The hyperfine ground state of an organic radical with 21 nuclei

A spin 1/2, S₁, has H = Σ A S₁·I (model values, MHz) with 1 × ¹³C (I = 1/2, A = 50), 4 × ¹H (I = 1/2, A = 15), 6 × ¹⁹F (I = 1/2, A = 4), 2 × ²H (I = 1, A = 3), 3 × ¹H (I = 1/2, A = 2), 2 × ¹H (I = 1/2, A = −1) and 3 × ¹H (I = 1/2, A = −12). Bound the lowest energy E₀.

Bounds are rounded outwards (lower ones down, upper ones up), term by term in the sums for δ. Errors come from the printed bounds.

E₀ is at least the sum of the minima of H's parts, and for spins a ≤ b a dot product lies between −a(b+1) and ab. Nucleus by nucleus, E₀ ≥ −50×(1/2)×(1/2 + 1) − 4×15×(1/2)×(1/2 + 1) − 6×4×(1/2)×(1/2 + 1) − 2×3×(1/2)×(1 + 1) − 3×2×(1/2)×(1/2 + 1) − 2×1×(1/2)×(1/2) − 3×12×(1/2)×(1/2) = −120.5.

Call the groups' total spins S₂ to S₈. A star of bonds has no sign problem, so by Perron–Frobenius the ground state has each at its largest size, K = 1/2 for S₂, 4×1/2 = 2 for S₃, 6×1/2 = 3 for S₄, 2×1 = 2 for S₅, 3×1/2 = 3/2 for S₆, 2×1/2 = 1 for S₇ and 3×1/2 = 3/2 for S₈. Lieb–Mattis gives its total spin, S = |1/2 + 2 + 3 + 2 + 3/2 − 1 − 3/2 − 1/2| = 6. The collinear state gives E₀ ≤ −(1/2)×(50×1/2 + 15×2 + 4×3 + 3×2 + 2×3/2 + 1×1 + 12×3/2) = −47.5, and group by group E₀ ≥ −50×(1/2)×(1/2 + 1) − 15×(1/2)×(2 + 1) − 4×(1/2)×(3 + 1) − 3×(1/2)×(2 + 1) − 2×(1/2)×(3/2 + 1) − 1×(1/2)×1 − 12×(1/2)×(3/2) = −84.5.

Slice the couplings into nested layers, each with one coupling to a sum of spins S(…):
  35 S₁·S₂ ≥ −35×(1/2)×(1/2 + 1) = −26.25
  11 S₁·S(2,3) ≥ −11×(1/2)×(5/2 + 1) = −19.25
  S₁·S(2,3,4) ≥ −1×(1/2)×(11/2 + 1) = −3.25
  S₁·S(2,3,4,5) ≥ −1×(1/2)×(15/2 + 1) = −4.25
  2 S₁·S(2…6) ≥ −2×(1/2)×(9 + 1) = −10
  −S₁·S₇ ≥ −1×(1/2)×1 = −0.5
  −12 S₁·S₈ ≥ −12×(1/2)×(3/2) = −9
So E₀ ≥ −72.5.

The negative couplings give at least −9.5, and the positive ones can be treated better. For spin 1/2 and A > 0 the ground state has every group up and the central spin down, mixed with single flip-flops. Its energy is −ΣAK/2 − δ, where the secular equation reads δ = Σ A²K/(2ΣAK + 2δ − A). Here 2ΣAK = 152 and A²K = 50²×1/2 = 1250, 15²×2 = 450, 4²×3 = 48, 3²×2 = 18, 2²×3/2 = 6. The right side falls with δ, so upper and lower bounds alternate, starting from half the largest A:
  δ ≤ 25 gives δ ≥ 1250/152 + 450/187 + 48/198 + 18/199 + 6/200 ≥ 8.22 + 2.4 + 0.24 + 0.09 + 0.03 = 10.98
  δ ≥ 10.98 gives δ ≤ 1250/123.96 + 450/158.96 + 48/169.96 + 18/170.96 + 6/171.96 ≤ 10.09 + 2.84 + 0.29 + 0.11 + 0.04 = 13.37
  δ ≤ 13.37 gives δ ≥ 1250/128.74 + 450/163.74 + 48/174.74 + 18/175.74 + 6/176.74 ≥ 9.709 + 2.748 + 0.274 + 0.102 + 0.033 = 12.866
  δ ≥ 12.866 gives δ ≤ 1250/127.732 + 450/162.732 + 48/173.732 + 18/174.732 + 6/175.732 ≤ 9.787 + 2.766 + 0.277 + 0.104 + 0.035 = 12.969
So E₀ ≥ −9.5 − (152/4 + 12.969) = −60.469.

From above, couple spins of sizes a and b to c (a ⊗ b → c), step by step. In a coupled state Sᵢ acts as gᵢS(X) (projection theorem), with g = 1 at first. Joining X to Y adds the energy G times the product S(X)·S(Y), where G = Σ A gᵢgⱼ over the bonds between them:
  Align S(1,8) to 2: g = 1/4 for spin 1/2 and 3/4 for spin 3/2, inner bonds −12×0.75 = −9.
  Align S(4,5) to 5: g = 2/5 for spin 2 and 3/5 for spin 3.
  S(4,5) with S₇, 5 ⊗ 1 → 4: product (20 − 30 − 2)/2 = −6, G = 0, energy 0; g scales by (30 − 6)/20 = 6/5 and −1/5.
  S(1,8) with S₂, 2 ⊗ 1/2 → 3/2: product (3.75 − 6 − 0.75)/2 = −1.5, G = 50×(1/4) = 12.5, energy −18.75; g scales by (6 − 1.5)/3.75 = 6/5 and −1/5.
  S₃ with S(4,5,7), 2 ⊗ 4 → 6: product (42 − 6 − 20)/2 = 8, G = 0, energy 0; g scales by (6 + 8)/42 = 1/3 and 2/3.
  S(1,2,8) with S(3,4,5,7), 3/2 ⊗ 6 → 9/2: product (24.75 − 3.75 − 42)/2 = −10.5, G = 15×(3/10)×(1/3) + 4×(3/10)×(12/25) + 3×(3/10)×(8/25) − 1×(−2/15)×(3/10) = 2.404, energy −25.242; g scales by (3.75 − 10.5)/24.75 = −3/11 and 14/11.
  S(1…5,7,8) with S₆, 9/2 ⊗ 3/2 → 6: product (42 − 24.75 − 3.75)/2 = 6.75, G = 2×(−9/110) = −9/55, energy −243/220.
So E₀ ≤ −9 − 18.75 − 25.242 − 243/220 < −54.096, with S = 6.

Diagonalizing 904 states certifies −58.974 ≤ E₀ ≤ −58.973 MHz. Measured from the upper end, and relative to the 11.473 that it gains below the collinear state, the errors are 536% for nuclei, 222% for groups, 118% for layers, 13% for δ and 43% for the coupled state. At total Sᶻ = 6, ⟨Sᶻ⟩ ≈ −0.343 for S₁, 0.361 for S₂, 1.790 for S₃, 2.881 for S₄, 1.938 for S₅, 1.467 for S₆, −0.856 for S₇ and −1.239 for S₈, which add up to it apart from rounding.